Ground-state conditions that use the Hamiltonian: 7 electrons in 6 orbitals of the radical cation of morpholine with its N–H15 bond stretched to 2.15 Å

C₄H₉NO⁺, the radical cation of morpholine (SMILES C1COCCN1, with its heavy atoms numbered from the left), with its N–H15 bond stretched from 1.01 to 2.15 Å. Bond lengths in Å: C1–N 1.41. We keep 7 electrons in 6 atom-centred combinations of ROHF/6-31G orbitals of the doublet, and freeze the other 40. They are 1 = sp(C1→N), 2 = sp(N→C1), 3 = sp(N→H15), 4 = s(H15), 5 = p(O), 6 = p(N).

H = Σ h_pq E_pq + ½ Σ (pq|rs)(E_pq E_rs − δ_qr E_ps), where E_pq = a_p†a_q + b_p†b_q, and a and b annihilate up and down electrons. Our bounds are for this finite model, defined by these rounded integrals, with h_pq = h_qp, (pq|rs) = (qp|rs) = (rs|pq) and all others zero. Repulsion integrals under 3 were replaced by their mean field. All energies are in millihartree.
h11 = −2598, h22 = −3561, h33 = −3467, h44 = −1941, h55 = −2389, h66 = −3090, h12 = −518, h13 = −169, h14 = −14, h15 = 6, h16 = −8, h23 = −199, h24 = −11, h26 = 2, h34 = −63, h35 = −3, h36 = 12, h45 = −6, h56 = −26
(11|11) = 775, (11|22) = 519, (11|33) = 374, (11|44) = 197, (11|55) = 218, (11|66) = 381, (22|22) = 945, (22|33) = 663, (22|44) = 251, (22|55) = 202, (22|66) = 647, (33|33) = 812, (33|44) = 308, (33|55) = 177, (33|66) = 594, (44|44) = 618, (44|55) = 128, (44|66) = 241, (55|55) = 757, (55|66) = 202, (66|66) = 605
(12|12) = 16, (13|13) = 8, (16|16) = 3, (23|23) = 59, (24|24) = 4, (26|26) = 58, (34|34) = 6, (36|36) = 74
(11|12) = 26, (11|13) = −37, (11|14) = −12, (11|15) = 4, (11|16) = 11, (11|23) = 42, (11|24) = 7, (11|34) = −5, (11|36) = 9, (22|12) = 15, (22|13) = 4, (22|14) = −3, (22|15) = 3, (22|23) = 58, (22|24) = 19, (22|25) = −4, (22|26) = −3, (22|34) = −20, (22|36) = 3, (22|46) = −6, (22|56) = −4, (33|12) = −12, (33|13) = 28, (33|16) = −6, (33|23) = 17, (33|24) = −5, (33|25) = −3, (33|26) = 17, (33|34) = −14, (33|56) = −4, (44|13) = 10, (44|23) = −6, (44|26) = 4, (44|34) = −10, (44|36) = 3, (44|46) = −3, (55|12) = 3, (55|13) = −5, (55|15) = 3, (55|16) = 5, (55|24) = 3, (55|26) = 7, (55|35) = 3, (55|36) = 11, (55|46) = 5, (66|12) = −3, (66|13) = 13, (66|16) = −7, (66|23) = 20, (66|24) = 8, (66|26) = −9, (66|34) = −10, (66|36) = −21, (66|46) = −7, (66|56) = −3
(12|23) = 8, (12|36) = 3, (13|23) = −7, (16|23) = 3, (16|36) = 7, (23|34) = −7, (23|36) = 9, (26|36) = 31, (26|46) = 4, (36|46) = 4

We want to raise a lower bound on the energy E of the lowest doublet by using that it is an eigenstate, and not just any state. The variational 2-RDM (two-electron reduced density matrix) lower bound, or bootstrap, is a semidefinite program. Its unknowns are the one- and two-body moments (expectation values), and it minimizes ⟨H⟩ under conditions that the true state meets. The moments that it finds, the minimizer, need not be those of any state. They can be taken real, and averaged over spin rotations. For an open shell, averaging over rotations makes the program smaller but the bound weaker. They obey the sum rules ⟨N⟩ = 7, ⟨E_pq N⟩ = 7⟨E_pq⟩ and ⟨S²⟩ = ¾. The usual conditions are ⟨O†O⟩ ≥ 0 for every O that removes two electrons (the P condition), adds two (Q) or moves one (G), and each splits into a singlet and a triplet block by the spin of O. We first tried the removal and attachment conditions below on top of P, Q and G, with thresholds just under the exact ones, but together they closed only 2% of the gap. So, to give them more to do, we start with P and Q alone. At each step we try further conditions, going on to larger ones, up to a limit, if none gains much. We shortlist them by their results, and from that list keep the cheapest that gains at least three quarters as much as the best.

For orbital 1, say, α1 = a1†a1, β1 = b1†b1, α1′ = 1 − α1, n1 = E11, m1 = 2 − n1, q1 = n1 − 1, S1 is its spin, and s1 projects on single occupation. A configuration lists the number of electrons in each orbital. The upper bound comes from a trial state, here the lowest doublet eigenvector, at −13886.683. Its main configurations, with their weights rounded down, are 111121 29.0%, 021121 19.7%, 112021 18.4%, 022021 10.1%, 201121 5.4%, 202021 4.2%. Numbers are computed in floating point unless they are called proved. Proved bounds are rounded outwards. Unproved energies and gains can be off by 1 in their last digit, as we round them so that they add up. Working uses the printed numbers, an expectation value given without working uses the unrounded moments, and a 0 may be a small number rounded.

If O takes the state into sectors whose energies are all at least E + Δ, then ⟨O†[H, O]⟩ ≥ Δ⟨O†O⟩. With O a combination of single annihilators (removal) or creators (attachment), this is a matrix condition on the two-body moments, as in the extended Koopmans theorem.

We need proved thresholds Δ. The trial state proves E ≤ −13886.682, and P, Q and G prove these bounds on the neighbouring sectors, all rounded outwards.
Removing an electron gives a singlet, at least −13275.208, or a triplet, at least −13212.445. So removal energies are at least −13275.208 − (−13886.682) ≥ 611.
Adding an electron gives a singlet, at least −14122.562, or a triplet, at least −14116.094. So attachment energies are at least −14122.562 − (−13886.682) ≥ −236.

Step 1. P and Q give −13992.528, which leaves a gap of 105.845. We show a few of the moments, rounded, in units of 10⁻³. We mostly pick ones that differ a lot from the trial state's, or that a test below depends on.
moment | meaning | trial state | minimizer
m5 | holes in p(O) | 16 | 227
q6 | excess electrons in p(N) | −5 | 159
s4 | s(H15) singly occupied | 637 | 768
q2q4 | excess electrons in sp(N→C1) times excess electrons in s(H15) | −58 | 434
q3m5 | excess electrons in sp(N→H15) times holes in p(O) | 5 | −199
E32 | an electron from sp(N→C1) to sp(N→H15) | 75 | 86
E65 | an electron from p(O) to p(N) | 120 | 265
Against the trial state, the minimizer changes the terms of H that move no electrons by −167.96. Among the others, it saves most on moving an electron from sp(N→C1) to sp(N→H15) (−13.99), then an electron from p(O) to p(N) (−9.48).

The largest Δ at which each condition holds in the trial state is 688 for removal and −217 for attachment, and in the minimizer 629 and −503. That leaves out the eigenvectors of the right-hand side's matrix with eigenvalues under 0.0001.

At each step we search separately for broken removal and attachment inequalities, and reserve up to two numbered tests for them in this step, and up to one in each later step, even if other kinds of test promise more. To find the other numbered tests, we scan thousands of simple inequalities at the minimizer, and pick a few that it breaks, favouring short ones with a large estimated gain. For contrast, we sometimes add one that it meets.

(1) This tests the energy of adding an electron to p(O), with O = a5†. We write out the commutator's largest terms, with the moments as plain numbers, and add the others last.
⟨O†[H, O]⟩ = ⟨−352.5 m5 + 101 m5q6 + 88.5 q3m5 + 109 q1m5 + 64 q4m5 + 101 q2m5 + 17 E65 + …⟩ = −352.5(0.2269) + 101(0.1816) + 88.5(−0.1991) + 109(0.1503) + 64(0.2037) + 101(−0.1095) + 17(0.2645) + 0.52 ≈ −55.88
⟨O†O⟩ = ⟨½ m5⟩ = 0.1135
With Δ = −236, ⟨O†[H, O]⟩ − Δ⟨O†O⟩ = −55.88 + 236(0.1135) ≈ −29.09, which is impossible. The trial state gives 0.59.

(2) An orbital that is empty or doubly occupied acts as a spin ½ (Anderson's pseudospin), which adding a pair flips. W = ¼[(n2 − 1)(n4 − 1) + (E24² + E42²)] is a product of the pseudospins of sp(N→C1) and s(H15). It is ¼ or −¾ if neither is singly occupied, and otherwise 0. So W ≤ ¼(1 − s4).
⟨¼(1 − s4) − W⟩ = ⟨¼ − ¼ s4 − ¼ q2q4 − ½ E42²⟩ = 250 − ¼(768) − ¼(434) − ½(1) = −51, which is impossible. The trial state gives 102. Mixing in 51/153 ≈ 33% of the trial state would repair it, so alone it can close at most that much of the gap.

Erdahl's T1 condition is ⟨O†O + OO†⟩ ≥ 0 for any sum O of products of three annihilators. The three-body terms cancel. T2 is like T1, but for products of a creator followed by two annihilators. Three sets in braces give the orbitals for each of O's three factors.
A condition's cost is its number of Lagrange multipliers: one for an equation or inequality, and r(r + 1)/2 for each spin block with r rows, which makes 2034 for P, Q and G. Its least eigenvalue is that of its matrix at the current minimizer, in the moments' units, with a row for each distinct product of operators. Its gain is the rise in the bound when we add it and solve again.
To search for good orbitals for a type of condition, we estimate the gains of many choices, solve with up to three of the most promising, and list the best. Other candidates may just take the orbitals of a numbered test. In all we solve with 10 conditions, and list 8.
condition | cost | least eigenvalue | gain
(1) alone | 1 | – | 33.123
(2) alone | 1 | – | 3.108
removal energies ≥ 611 | 21 | – | 0.000
attachment energies ≥ −236 | 21 | – | 34.065
T1 on {4}{1,2}{3,4} | 24 | −164 | 39.395
T2 on {1,2,3}†{4}{1,2} | 99 | −137 | 22.238
triplet G | 666 | −42 | 14.648
singlet G | 666 | −501 | 92.429
We keep singlet G, and the gap falls to 13.416.

Step 2.
moment | meaning | trial state | minimizer
m5 | holes in p(O) | 16 | 18
s4 | s(H15) singly occupied | 637 | 659
S1·S6 | spin correlation of sp(C1→N) and p(N) | −23 | −72
S2·S6 | spin correlation of sp(N→C1) and p(N) | 28 | 65
E31 | an electron from sp(C1→N) to sp(N→H15) | 221 | 225

(3) This tests the energy of adding an electron to p(O) and p(N), with O = 11 a5† + a6†.
⟨O†[H, O]⟩ = ⟨10475 E65 − 42948.75 m5 − 632.25 − 4252.5 E65n6 + 286 s6 + 12313.75 m5q6 − 3996.5 E65q3 + …⟩ = 10475(0.1173) − 42948.75(0.0181) − 632.25 − 4252.5(0.1138) + 286(0.9624) + 12313.75(0.0153) − 3996.5(0.0411) + 278.97 ≈ −86.48
⟨O†O⟩ = ⟨½ + (121/2) m5 − ½ q6 − 11 E65⟩ = 0.3083
With Δ = −236, ⟨O†[H, O]⟩ − Δ⟨O†O⟩ = −86.48 + 236(0.3083) ≈ −13.72, which is impossible. The trial state gives 29.11. So alone it can close at most 13.72/42.83 ≈ 32% of the gap.

(4) An odd number of electrons in sp(C1→N), sp(N→C1) and sp(N→H15) leaves a net spin. With Y = q1 + q2 + q3 + 2 q4 and T = S1 + S2 + S3, Y + 2Tz is odd, so its square is at least 1, and averaging over rotations gives 3Y² + 4T² ≥ 3.
⟨Y²⟩ = ⟨7 − s1 − s2 − s3 − 4 s4 + 2 q1q2 + 2 q1q3 + 4 q1q4 + 2 q2q3 + 4 q2q4 + 4 q3q4⟩ = 7000 − 552 − 562 − 587 − 4(659) + 2(−397) + 2(−92) + 4(40) + 2(25) + 4(−52) + 4(−331) = 363
⟨T²⟩ = ⟨¾ s1 + ¾ s2 + ¾ s3 + 2 S1·S2 + 2 S1·S3 + 2 S2·S3⟩ = ¾(552) + ¾(562) + ¾(587) + 2(−393) + 2(−45) + 2(32) ≈ 464
⟨3Y² + 4T² − 3⟩ = 3(363) + 4(464) − 3000 = −55, which is impossible. The trial state gives 49. So alone it can close at most 55/104 ≈ 53% of the gap.

The stability condition is ⟨[O†, [H, O]]⟩ ≥ 0 for every combination O of the E_pq, which keeps N and S and so can't lower the energy.
We solve with 13 conditions, and list 9.
condition | cost | least eigenvalue | gain
(3) alone | 1 | – | 0.013
(4) alone | 1 | – | 0.110
removal energies ≥ 611 | 21 | – | 0.000
attachment energies ≥ −236 | 21 | – | 0.150
T1 on {4}{1,2}{3,4} | 24 | −2.4 | 0.230
T2 on {3,4}†{6}{3,4} | 46 | −20 | 1.062
T1 on {6}{1,3}{2,3,4,5} | 148 | −22 | 4.277
stability condition | 666 | – | 0.000
triplet G | 666 | −18 | 5.974
The last addition has cut the gain of attachment energies ≥ −236 from 34.065 to 0.150. We keep triplet G, and the gap falls to 7.442.

Step 3. The unit is now 10⁻⁴.
moment | meaning | trial state | minimizer
S1·S6 | spin correlation of sp(C1→N) and p(N) | −226 | −475
S2·S6 | spin correlation of sp(N→C1) and p(N) | 284 | 485
S3·S4 | spin correlation of sp(N→H15) and s(H15) | −3964 | −4073
S3·S6 | spin correlation of sp(N→H15) and p(N) | 723 | 901
E32² | a pair from sp(N→C1) to sp(N→H15) | −155 | −257

(5) Let T = S5 + S6, the spin of p(O) and p(N), and R = S − T. They must couple to spin ½, so T·S = ½(S² + T² − R²) is 0 if T² = 0, and otherwise has these ranges: T² = ¾, −¼ to ¾; T² = 2, −½ to 1. So T² − T·S ≥ 0.
⟨T·R⟩ = ⟨S1·S5 + S2·S5 + S3·S5 + S4·S5 + S1·S6 + S2·S6 + S3·S6 + S4·S6⟩ = −4 + (−5) + 3 + (−16) + (−475) + 485 + 901 + (−955) = −66
With T·S = T² + T·R, ⟨T² − T·S⟩ = ⟨−T·R⟩ = 66, so it holds. The trial state gives 201.

(6) W = 5 S3·S4 − 3 S3·S6 vanishes unless sp(N→H15) has an unpaired electron. If only orbital 4 has one too, W ≥ −15/4, and if only 6 has, W ≥ −¾. If both have, W is ½ in the quartet and −4 or 3 in the doublets. So W ≥ −4 s3.
⟨4 s3 + 5 S3·S4 − 3 S3·S6⟩ = 4(5688) + 5(−4073) − 3(901) = −316, which is impossible. The trial state gives 637.

We can ask that a few orbitals have a positive reduced density matrix, with only the electron numbers and spins that the other orbitals can complete. Its higher moments are new unknowns, shared with any other condition on those orbitals. A density matrix has a row for each allowed state. Higher moments are chosen to make the least eigenvalue as large as possible, even where kept conditions share them.
We solve with 8 conditions, and list 6.
condition | cost | least eigenvalue | gain
removal energies ≥ 611 | 21 | – | 0.000
attachment energies ≥ −236 | 21 | – | 0.176
T2 on {1,2,3}†{2}{1,3} | 99 | −4.0 | 0.033
density matrix of {3,4,6} | 104 | −16 | 1.036
T1 on {4}{1,2,3}{3,4,6} | 120 | −181 | 2.172
T1 on {6}{1,3}{2,3,4,5} | 148 | −130 | 1.543
We keep T1 on {4}{1,2,3}{3,4,6}, and the gap falls to 5.270.

Step 4.
moment | meaning | trial state | minimizer
S1·S2 | spin correlation of sp(C1→N) and sp(N→C1) | −3733 | −3815
S1·S6 | spin correlation of sp(C1→N) and p(N) | −226 | −414
S2·S6 | spin correlation of sp(N→C1) and p(N) | 284 | 441
E63 | an electron from sp(N→H15) to p(N) | −844 | −1015
E32² | a pair from sp(N→C1) to sp(N→H15) | −155 | −250
Against the trial state, the minimizer changes the terms of H that move no electrons by −5.12. Among the others, it saves most on moving an electron from sp(N→H15) to p(N) (−1.05), then a pair from sp(N→C1) to sp(N→H15) (−0.56), then an electron from sp(N→C1) to sp(N→H15) (−0.53).

(7) This tests the amplitude for moving an electron from sp(N→C1) to sp(N→H15) with the T2 operators u = b2†a1a2, v = b2†a1a3, w = b2†a2a3 and x = b6†a1a6, writing (u,v) for ⟨u†v + vu†⟩.
(u,u) = ⟨α1α2β2′ + α1′α2′β2⟩ = ⟨½ s2 + ⅔ S1·S2⟩ = 235
(v,v) = ⟨α1β2′α3 + α1′β2α3′⟩ = ⟨¼ − ¼ q1q2 + ¼ q1q3 − ¼ q2q3 + ⅓ S1·S2 + ⅓ S1·S3 + ⅓ S2·S3⟩ = 1923
(w,w) = ⟨α2β2′α3 + α2′β2α3′⟩ = ⟨½ s2 + ⅔ S2·S3⟩ = 2891
(x,x) = ⟨α1α6β6′ + α1′α6′β6⟩ = ⟨½ s6 + ⅔ S1·S6⟩ = 4501
(u,v) = ⟨a3†a2α1 − a3†a2β2⟩ = ⟨−⅓ E32 + ½ E32m2 + ⅙ E32q1 − ⅙ E12E31⟩ = −634
(u,w) = ⟨−a3†a1α2 + a3†a1β2⟩ = ⟨⅙ E31 + ⅙ E31q2 + ⅓ E21E32⟩ = 163
(u,x) = ⟨−a2†b6†b2a6⟩ = ⟨⅔ S2·S6⟩ = 294
(v,w) = ⟨−a2†a1β2 + a2†a1α3⟩ = ⟨⅙ E21 − ½ E21n2 + ⅙ E21q3 − ⅙ E31E23⟩ = 318
(v,x) = ⟨−a3†b6†b2a6⟩ = ⟨−⅙ E32 − ⅙ E32q6 − ⅓ E62E36⟩ = −47
(w,x) = 0
For O = 20u + 7v − 2w − x, (O,O) = 400(235) + 49(1923) + 4(2891) + 4501 + 280(−634) − 80(163) − 40(294) − 28(318) − 14(−47) + 4(0) = −6274, which is impossible. The trial state gives 5815. So alone it can close at most 6274/12089 ≈ 52% of the gap.

Braces limit O to some orbitals. Doublet or quartet limits O to that spin.
We solve with 24 conditions, and list 12. From a long list like this one we also drop some at random, but never the best of all.
condition | cost | least eigenvalue | gain
(7) alone | 1 | – | 0.374
(7) with any coefficients | 10 | −14 | 0.385
removal energies ≥ 611 | 21 | – | 0.000
attachment energies ≥ −236 | 21 | – | 0.211
T1 on {6}{1,2}{1,3} | 34 | −30 | 0.409
T2 on {6}†{1,3}{1,2,3} | 42 | −18 | 0.123
quartet T2 on {2,3,6}†{1,3,6}{2,3,6} | 171 | −22 | 0.800
T1 on {1,2,3,6} | 220 | −39 | 1.047
T1 on {1,2}{1,2,6}{1,3,4} | 259 | −35 | 1.139
T2 on {2,3,6}†{1,2}{1,2,3} | 345 | −33 | 0.432
T1 on {1,2,3,4,6} | 875 | −98 | 2.648
T2 on {1,2,3,4,6}†{1,2}{1,2,3} | 940 | −38 | 0.919
We keep T1 on {1,2,3,4,6}, and the gap falls to 2.622.

Step 5.
moment | meaning | trial state | minimizer
m5 | holes in p(O) | 158 | 220
S1·S6 | spin correlation of sp(C1→N) and p(N) | −226 | −296
E15 | an electron from p(O) to sp(C1→N) | −249 | −455
E65 | an electron from p(O) to p(N) | 1197 | 1295
E25n2 | an electron from p(O) to sp(N→C1), times electrons in sp(N→C1) | 163 | 267

(8) This tests the energy of adding an electron to sp(N→C1), p(O) and p(N), with O = a2† + 20 a5† + a6†.
⟨O†[H, O]⟩ = ⟨−141614 m5 + 21683.5 E65 − 1358.5 − 7375.5 E65n6 + 18088 E25 + 40489.5 m5q6 − 7076.5 E65q3 + …⟩ = −141614(0.022) + 21683.5(0.1295) − 1358.5 − 7375.5(0.1225) + 18088(0.0413) + 40489.5(0.0159) − 7076.5(0.042) + 891.61 ≈ −584.28
⟨O†O⟩ = ⟨1 − ½ q2 + 200 m5 − ½ q6 − E62 − 20 E25 − 20 E65⟩ = 1.9078
With Δ = −236, ⟨O†[H, O]⟩ − Δ⟨O†O⟩ = −584.28 + 236(1.9078) ≈ −134.04, which is impossible. The trial state gives 86.73. So alone it can close at most 134.04/220.77 ≈ 61% of the gap.

T2′ extends T2 by letting each of its two squares add its own single annihilators, on any of the same orbitals, to O.
We solve with 17 conditions, and list 9.
condition | cost | least eigenvalue | gain
(8) alone | 1 | – | 0.091
removal energies ≥ 611 | 21 | – | 0.000
attachment energies ≥ −236 | 21 | – | 0.186
T2 on {1,2,3}†{6}{1,2,3} | 216 | −2.2 | 0.012
density matrix of {1,2,3,6} | 846 | −0.38 | 0.875
T1 on {1,2,3,5,6} | 875 | −9.2 | 0.347
T1 on {1,2,3}{2,4,5}{1,2,3,6} | 981 | −9.3 | 0.492
T2 on {1,2,6}†{2,3,6}{1,2,3,5} | 2208 | −12 | 0.398
T2′ on {1,2,3,5,6}†{2,3}{1,3,6} | 2470 | −18 | 0.942
We keep the density matrix of {1,2,3,6}, and the gap falls to 1.747.

How much does the threshold matter? The least attachment energy, from the sectors' lowest eigenvalues, is −232.9. We impose the attachment condition with several thresholds, valid or not.
Δ | bound at the start | with our other additions
−436 | −13979.616 | −13888.430
−236 | −13958.463 | −13888.319
−212 | −13957.794 | −13888.276
−167 | −13956.736 | −13879.925
−117 | −13938.534 | over 100 above the trial state
From Δ = −167 on, a result lies above the trial state's −13886.683. So a threshold that is only guessed can give a false bound.

Our five additions cost 3173. Leaving out each addition in turn would lose 5.126, 0.508, 0.000, 0.782 and 0.875. So T1 on {4}{1,2,3}{3,4,6} could now be dropped. For comparison, P, Q and G leave 7.442 alone, or 0.213 with all of T2′.

For the member of the multiplet with Sz = S, which S₊ annihilates, instead of the average over rotations, P, Q and G alone would cost 5772 and leave an energy gap of 2.630.

For the conditions that we kept, the Lagrange multipliers write H as a constant plus terms with nonnegative expectation values (a sum-of-squares certificate, too long to print). Rounding them and the trial state, checking in exact arithmetic and rounding the result outwards proves −13888.430 ≤ E ≤ −13886.682.
Evaluating the certificate in the trial state shows where the remaining gap is, rounded so as to add up: 0.129 in P, 0.234 in Q, 0.569 in singlet G, 0.206 in triplet G, 0.384 in T1 on {1,2,3,4,6} and 0.225 in the density matrix of {1,2,3,6}. The other condition has under 0.001.